Is there a gap in a qubit chain with the move 010 ↔ 100?

Each site of an infinite chain has the states |0⟩, |1⟩, and H = Σhᵢ, where hᵢ acts on 3 consecutive sites as P₁ + P₂, with orthogonal projectors on
P₁: 2|010⟩ − |100⟩
P₂: |101⟩
Bound Δ, the infimum of the positive spectrum over all finite defects and domain walls between zero-energy states.

All bounds are rounded outwards (lower ones down, upper ones up).

The moves conserve the count N(1). Up to period 3, the repeating patterns on which no term acts are 0 and 1.

Upper bounds. H maps a finite defect in such patterns only to other shapes and positions of it, and any positive level among these is at least Δ. A search of hundreds of defects for low levels gave these examples:
- …111 00 111… and …111 010 111… form a closed class, which stays in place. On it 5H = [[1,−2], [−2,14]]. Here the lowest level is (15 − √185)/10 ≤ 0.1399.
- …111 000 111…, …111 0100 111…, …111 0010 111…, …111 01010 111… and …111 01100 111… form a closed class, which stays in place. On it 5H = [[1,−2,0,0,0], [−2,10,−2,0,0], [0,−2,10,−2,0], [0,0,−2,23,−2], [0,0,0,−2,6]]. Here the lowest level is at most 0.1113.
- …111 00000 111… belongs to a closed class of 42 shapes, which stays in place. Here the lowest level is at most 0.1065.
- …111 000… reaches more than 1000 shapes. Keeping 3, 10, 40, 200, 1000 of them, always adding the narrowest neighbour (widths up to 3, 5, 7, 10, 12), and minimizing ⟨H²⟩/⟨H⟩, which ignores zero modes, gives Δ ≤ 0.124, 0.108, 0.1063, 0.1062, 0.1062.

On 4 sites, h₁+h₂ splits the strings on which it acts into connected classes:
0010 0100 1000: [[4,−2,0], [−2,5,−2], [0,−2,1]]/5, eigenvalues 0, 3/5, 7/5
0101 1001 (and 1 more with this spectrum): [[9,−2], [−2,1]]/5, characteristic polynomial 5x² − 10x + 1, eigenvalues (5 − 2√5)/5, (5 + 2√5)/5
1011 (and 1 more with this spectrum): 1

On 5 sites, h₁+h₂+h₃ has these classes:
00010 00100 01000 10000: [[4,−2,0,0], [−2,5,−2,0], [0,−2,5,−2], [0,0,−2,1]]/5, characteristic polynomial x(x − 1)(25x² − 50x + 17), eigenvalues 0, (5 − 2√2)/5, 1, (5 + 2√2)/5
00101 01001 10001: [[9,−2,0], [−2,5,−2], [0,−2,1]]/5, characteristic polynomial (x − 1)(25x² − 50x + 1), eigenvalues (5 − 2√6)/5, 1, (5 + 2√6)/5
01010 01100 10010 10100 11000: [[13,−2,−2,0,0], [−2,1,0,0,0], [−2,0,5,−2,0], [0,0,−2,10,−2], [0,0,0,−2,1]]/5, characteristic polynomial 625x⁵ − 3750x⁴ + 7150x³ − 4600x² + 809x − 42, eigenvalues 0.104, 0.132, 0.812, 2.19, …
01011 10011 (and 1 more with this spectrum): [[9,−2], [−2,1]]/5, characteristic polynomial 5x² − 10x + 1, eigenvalues (5 − 2√5)/5, (5 + 2√5)/5
01101 (and 4 more with this spectrum): 1
10101 11001: [[14,−2], [−2,1]]/5, characteristic polynomial 5x² − 15x + 2, eigenvalues (15 − √185)/10, (15 + √185)/10

Lower bounds. Let εₘ be the least nonzero level of m consecutive terms with open ends. Terms more than 2 apart commute, so their products are ≥ 0, and ‖h‖ ≤ 1. Squaring the block and adding its translates, as Knabe did, then gives Δ ≥ (mεₘ − 2²)/(m − 2), which no length below makes positive. A semidefinite program also looks for a γ for which H² − γH splits into positive m-term pieces and positive distant products, so Δ ≥ γ.
m | largest matrix | εₘ ≥ | in the class of | unknowns in the program | γ | seconds
3 | 5 | 0.0202 | 00101 | 11 | fails (≈ −0.16) | 0.04
4 | 9 | 0.00460 | 000101 | 41 | none | 0.05
5 | 14 | 0.00111 | 0000101 | 129 | none | 0.07
6 | 28 | 0.000275 | 00000101 | 406 | none | 0.2
7 | 48 | 0.00006 | 000000101 | 1265 | none | 0.9
8 | 90 | 0.00001 | 0000000101 | 4134 | none | 12
9 | 165 | 0.000004 | 00000000101 | – | not run | 0.3

So Δ ≤ 0.1062, and none of these lower bounds is positive.